Exactly solvable pieces for the spin-1/2 Heisenberg model on a six-coordinated hexagonal net, J = (1, 1, 1)

Spins 1/2 sit on an infinite six-coordinated hexagonal net. Its 3D cell has six sites (A1 to A6), and A6(1,0,0) is A6 shifted by (1,0,0) cells. Each cell's 18 bonds form three symmetry classes:
class 1, J₁ = 1: A1–A6(1,0,0), A1–A6(1,0,−1), A2–A5(0,−1,0), A2–A5(0,−1,−1), A3–A4, A3–A4(0,0,1) (making chains)
class 2, J₂ = 1: A1–A2, A1–A3(0,0,−1), A2–A3, A4–A5(0,0,−1), A4–A6, A5–A6 (making chains)
class 3, J₃ = 1: A1–A2(0,0,−1), A1–A3, A2–A3(0,0,−1), A4–A5, A4–A6(0,0,−1), A5–A6(0,0,1) (making chains)
H = Σ J Sᵢ·Sⱼ counts each bond once, with ħ = 1. Bound the ground-state energy per site, e.

Decimal bounds are rounded outwards (lower ones down, upper ones up). Gaps and percentages come from the printed numbers.

Let cₖ be the mean of ⟨S·S⟩ over class k. The classes have 1, 1 and 1 bonds per site, so e = c₁ + c₂ + c₃. An operator inequality on a small piece, averaged over its symmetry copies, constrains c₁, c₂ and c₃ in any state. Minimizing e under such constraints gives a lower bound. A piece's sites are numbered as listed, and a sum of spins shares its letter with its quantum number.

Single bonds allow −3/4 ≤ c₁, c₂, c₃ ≤ 1/4, so e ≥ −9/4, with the optimum c = (−3/4, −3/4, −3/4).

Stars.
(a) On the six-arm star {A1, A2, A3, A2(0,0,−1), A3(0,0,−1), A6(1,0,0), A6(1,0,−1)}, K = S₂+…+S₇ and T = S₁+K give S₁·K = (1/2)T(T+1) − (1/2)K(K+1) − 3/8, with minimum −2 at (K, T) = (3, 5/2) (next −3/2 at (2, 3/2), then −1 at (1, 1/2)). Its bonds 1–6, 1–7 (class 1), 1–2, 1–5 (class 2) and 1–3, 1–4 (class 3) give 2c₁ + 2c₂ + 2c₃ ≥ −2, which the last optimum's −9/2 violates.
By (a), e = (1/2)(2c₁ + 2c₂ + 2c₃) ≥ −1, now at c = (−1/2, −1/4, −1/4).

Simplices.
(b) On the triangle {A1, A2, A3}, T = S₁+S₂+S₃ gives S₁·S₂ + S₁·S₃ + S₂·S₃ = (1/2)T(T+1) − 9/8, with minimum −3/4 at T = 1/2 (next 3/4 at 3/2). Its bonds 1–2, 2–3 (class 2) and 1–3 (class 3) give 2c₂ + c₃ ≥ −3/4, which the last optimum's −3/4 just meets.
They gain nothing, as c = (−1/2, −1/4, −1/4) still satisfies the one inequality kept for these pieces.

Complete multipartite pieces.
(c) On the complete bipartite graph of 2 + 3 sites {A1, A1(0,0,1), A2, A3, A6(1,0,0)}, K = S₁+S₂, L = S₃+S₄+S₅ and T = K+L give K·L = (1/2)T(T+1) − (1/2)L(L+1) − (1/2)K(K+1), with minimum −5/2 at (K, L, T) = (1, 3/2, 1/2) (next −1 at (1, 1/2, 1/2) and (1, 3/2, 3/2)). Its bonds 1–5, 2–5 (class 1), 1–3, 2–4 (class 2) and 1–4, 2–3 (class 3) give 2c₁ + 2c₂ + 2c₃ ≥ −5/2, which the last optimum's −2 satisfies.
They gain nothing, as c = (−1/2, −1/4, −1/4) still satisfies all 3 inequalities kept for these pieces. The others are 2c₂ + 2c₃ ≥ −2, from equal weights on the square {A1, A2, A3, A3(0,0,−1)} (opposite corners first); and 2c₁ + c₂ + c₃ ≥ −2, from equal weights on the square {A1, A4, A3, A3(0,0,−1)} (opposite corners first).

Pieces with weighted inner bonds.
(d) On the 7-site piece {A1, A6(1,0,0), A6(1,0,−1), A2, A3, A2(0,0,−1), A3(0,0,−1)}, K = S₄+S₅, L = S₆+S₇, M = S₂+S₃+K+L and T = S₁+M give 2S₁·M + S₆·S₇ + S₄·S₅ = T(T+1) − M(M+1) + (1/2)L(L+1) + (1/2)K(K+1) − 9/4, with minimum −7/2 at (K, L, M, T) = (0, 0, 1, 1/2), (0, 1, 2, 3/2) and (1, 1, 3, 5/2) (next −5/2 at (0, 1, 1, 1/2) and (1, 1, 2, 3/2)), up to swapping like groups of sites. Its bonds 1–2, 1–3 (class 1), 1–4, 1–7, 4–5, 6–7 (class 2) and 1–5, 1–6 (class 3), counted with their weights, give 4c₁ + 6c₂ + 4c₃ ≥ −7/2, which the last optimum's −9/2 violates.
The new optimum also rests on a piece of an earlier kind.
(e) On the four-arm star {A1, A3, A2(0,0,−1), A6(1,0,0), A6(1,0,−1)}, K = S₂+S₃+S₄+S₅ and T = S₁+K give S₁·K = (1/2)T(T+1) − (1/2)K(K+1) − 3/8, with minimum −3/2 at (K, T) = (2, 3/2) (next −1 at (1, 1/2), then 0 at (0, 1/2)). Its bonds 1–4, 1–5 (class 1) and 1–2, 1–3 (class 3) give 2c₁ + 2c₃ ≥ −3/2, which the last optimum's −3/2 just meets.
By (e) and (d), e = (1/6)(2c₁ + 2c₃) + (1/6)(4c₁ + 6c₂ + 4c₃) ≥ −1/4 − 7/12 = −5/6, now at c = (−1/3, −1/12, −5/12).

Trial states give upper bounds.
Point the spins in a plane, with A1 at 0°, A2 at 110°, A3 at 220°, A4 at 55°, A5 at 275°, A6 at 165°, and turn them by 0°, 0° and 330° per cell along the three axes. Then c₁ = (1/4)cos 165°, c₂ = (1/4)cos 110° and c₃ = (1/4)cos 140°, so e ≤ −0.5184.
Put A3, A5 and A6 down and A1, A2 and A4 up in every cell. Then 6 of 6, 4 of 6 and 4 of 6 bonds are antiparallel, so c = (−1/4, −1/12, −1/12) and e ≤ −5/12 < −0.4166.
On each antiparallel bond, with i up and j down, now apply exp(−2iθ SˣᵢSʸⱼ), and write s = sin θ, u = cos θ. These gates commute, and a partner of spin S shortens a site's mean spin by u^(2S). Summing 2S over a site's partners gives m = 4 (A1, A2, A5, A6) and 6 (A3, A4). With g = uᵐ⁻¹, a gated bond's ⟨S·S⟩ is multiplied by gᵢgⱼ + s(gᵢ + gⱼ), and any other's by u^(2S) for each partner that its ends don't share:
  c₁ = −(1/6)u⁶ − (1/12)u¹⁰ − (1/3)su³ − (1/6)su⁵
  c₂ = (1/12)u⁴ − (1/6)u⁸ − (1/6)su³ − (1/6)su⁵
  c₃ = (1/12)u⁶ − (1/6)u⁸ − (1/6)su³ − (1/6)su⁵
At s = 0.26, c ≈ (−0.3082, −0.1289, −0.1338) and e ≤ −0.5709.

Each row keeps the pieces above it, except in the last column. Gaps run from the exact fractions above to the −0.5709 of the gated state, relative to its magnitude.
pieces added | inequalities kept for these pieces (the strongest for each left side) | e ≥ | gap | e ≥ from these and single bonds
single bonds | 6 | −2.2500 | 294% | −2.2500
stars | 16 | −1.0000 | 75% | −1.0000
simplices | 1 | −1.0000 | 75% | −1.5000
complete multipartite pieces | 3 | −1.0000 | 75% | −1.2500
pieces with weighted inner bonds | 33 | −0.8334 | 46% | −0.8572
The last column also rests on:
  4c₁ + 3c₂ + 2c₃ ≥ −11/4, from weights 2 (1–2, 1–3, 1–4, 1–5) and 1 (4–5) on the 5-site piece {A1, A6(1,0,0), A6(1,0,−1), A2, A3}
  4c₁ + 4c₂ + 5c₃ ≥ −15/4, from weights 2 (1–2, 1–3, 1–4, 1–5, 1–6, 1–7) and 1 (6–7) on the 7-site piece {A1, A3, A2(0,0,−1), A6(1,0,0), A6(1,0,−1), A2, A3(0,0,−1)}
  for simplices, e = c₁ + (1/2)c₃ + (1/2)(2c₂ + c₃) ≥ −3/4 − 3/8 − 3/8 = −3/2
  for complete multipartite pieces, e = (1/2)(2c₁ + 2c₂ + 2c₃) ≥ −5/4
  for pieces with weighted inner bonds, e = (1/14)(4c₁ + 3c₂ + 2c₃) + (1/7)(4c₁ + 4c₂ + 5c₃) + (1/28)(4c₁ + 6c₂ + 4c₃) ≥ −11/56 − 15/28 − 1/8 = −6/7
Of the inequalities kept in all rows together, 44 aren't printed above, as no bound in the table needs them.

So −0.8334 ≤ e ≤ −0.5709. The gated state leaves slack 0.6160 in (e) and 0.9586 in (d). Multiplied by 1/6 and 1/6, that is 39% and 61% of the gap of 0.2625. With e ≤ −0.5709, single bonds and the lettered inequalities force c₁ ≤ 0.180; −0.500 ≤ c₂ ≤ 0.180.

Varying J₂ alone also uses:
  4c₁ + 4c₂ + c₃ ≥ −11/4, from weights 2 (1–2, 1–3, 1–4, 1–5) and 1 (4–5) on the 5-site piece {A1, A6(1,0,0), A6(1,0,−1), A2, A3(0,0,−1)}
The bound is then a broken line:
J₂ | optimal c | e ≥
0 to 3/2 | (−1/3, −1/12, −5/12) | −3/4 − (1/12)J₂
3/2 to 2 | (−5/16, −3/8, 0) | −5/16 − (3/8)J₂